Vibrational levels v = 0 to 4 of ²⁰⁹Bi¹H

The ³Σ⁻ state of ²⁰⁹Bi¹H, not rotating and with electron spin ignored, is modelled in cm⁻¹ on the whole line by

H = −32.94 d²/dx² + V, V = 24010y² + 400y³ + 400y⁴ − 700y⁵ + 500y⁶, y = 1 − e⁻ˣ < 1.

Here x = 1.4(r − 1.809) for a bond length r in Å, and the reduced mass 1.003 u gives the kinetic coefficient K = 32.94. V was fitted to CCSD(T)/def2-TZVPP energies from 1.44 to 2.54 Å (rms error 6 cm⁻¹ about its unrounded minimum) and made to keep a single well outside that range; the rounded numbers define H.

Enclose the eigenvalues E₀ < … < E₄. Could a single Morse curve have these 5 levels? All claims are about this model, not about experiment.

Bounds, including derived ones and any figure marked "at least", are rounded outwards (lower ones down, upper ones up). Unless stated otherwise, widths and differences come from the printed numbers.

A lower bound on E₄ from a trial function needs one on E₅ first. The Morse curve M = 24300(y + 0.001)² − 44 lies under V, since V − M ≈ 43.98 − 48.6y − 290y² + 400y³ + 400y⁴ − 700y⁵ + 500y⁶ is never negative for y ≤ 1 (Sturm's theorem). Its levels, 1791.138(v + ½) − 32.94(v + ½)² − 44, are lower bounds by the min–max principle: E₀ ≥ 843.3, E₁ ≥ 2568.5, E₂ ≥ 4227.9, E₃ ≥ 5821.4, E₄ ≥ 7349.0 and E₅ ≥ 8810.8.

As trial functions take φ_v = exp(−(26.62 − v)x − 27.1e⁻ˣ) L_v^(53.24 − 2v)(54.2e⁻ˣ), with L a Laguerre polynomial. They are the eigenfunctions of a Morse curve close to 24191(y + 0.000738)², and their mean energies ε and variances σ² are rational. Kato's inequalities, ε − σ²/(β − ε) ≤ E_v ≤ ε + σ²/(ε − α) for E_(v−1) ≤ α < ε < β ≤ E_(v+1), pass each level's best bound so far to its neighbour. Going down, the first step is 7366.7143 − 187.60/(8810.8 − 7366.7143) for E₄. Going up from E₀ ≤ 881.703, the first step is 2597.7031 + 37.64/1716.0001 for E₁.

v | ε | σ² | lower | upper
0 | 881.7021 | 21.80 | 881.689 | 881.703
1 | 2597.7031 | 37.64 | 2597.680 | 2597.726
2 | 4250.6964 | 44.53 | 4250.668 | 4250.724
3 | 5840.4417 | 81.08 | 5840.388 | 5840.493
4 | 7366.7143 | 187.60 | 7366.584 | 7366.838

Lehmann's method uses all functions at once: if (H − λ)(H − 8810.8) is negative on a j-dimensional space, at least j levels lie between λ and 8810.8, and as at most 5 lie below that, E_(5−j) > λ. Take exp(−(22.62 + k)x − 27.1e⁻ˣ) for k = 0, …, N − 1, which span φ₀ to φ₄ at N = 5. With Ritz values from above, the widths, in parts per million of the fundamental (1716 cm⁻¹), are as follows. The first row is the table above, and the others are taken before rounding. Only the first row's time includes optimizing the exponents.

functions | E₀ | E₁ | E₂ | E₃ | E₄ | time
one each | 8.2 | 27 | 33 | 61 | 150 | 500 ms
N = 5 | 0.058 | 0.76 | 4.6 | 13 | 68 | 7 ms
N = 9 | <0.001 | <0.001 | 0.0042 | 0.059 | 0.31 | 10 ms
N = 13 | <0.001 | <0.001 | <0.001 | <0.001 | 0.0037 | 10 ms

Combining the same 5 functions divides the width by 140 for E₀, and by 2.2 for E₄. To these digits no ε falls below its level, though only that of φ₀ is an upper bound in general. The best of these enclosures for ²⁰⁹Bi¹H, rounded outwards, are:

v | E_v | E_v − 2E_(v−1) + E_(v−2)
0 | [881.6938, 881.6939] | –
1 | [2597.7014, 2597.7015] | –
2 | [4250.6947, 4250.6948] | [−63.0145, −63.0141]
3 | [5840.4330, 5840.4331] | [−63.2552, −63.2548]
4 | [7366.6864, 7366.6865] | [−63.4851, −63.4847]

A Morse spectrum has equal second differences, so these levels are not one. Extrapolating it from the lowest three gives 6E₂ − 8E₁ + 3E₀ for v = 4. That lies in [7367.6376, 7367.6393], and is too high by at least 0.95 cm⁻¹.

Gaps and ratios use the printed bounds unless stated. Intermediate decimals and uncertified values are each rounded from full precision.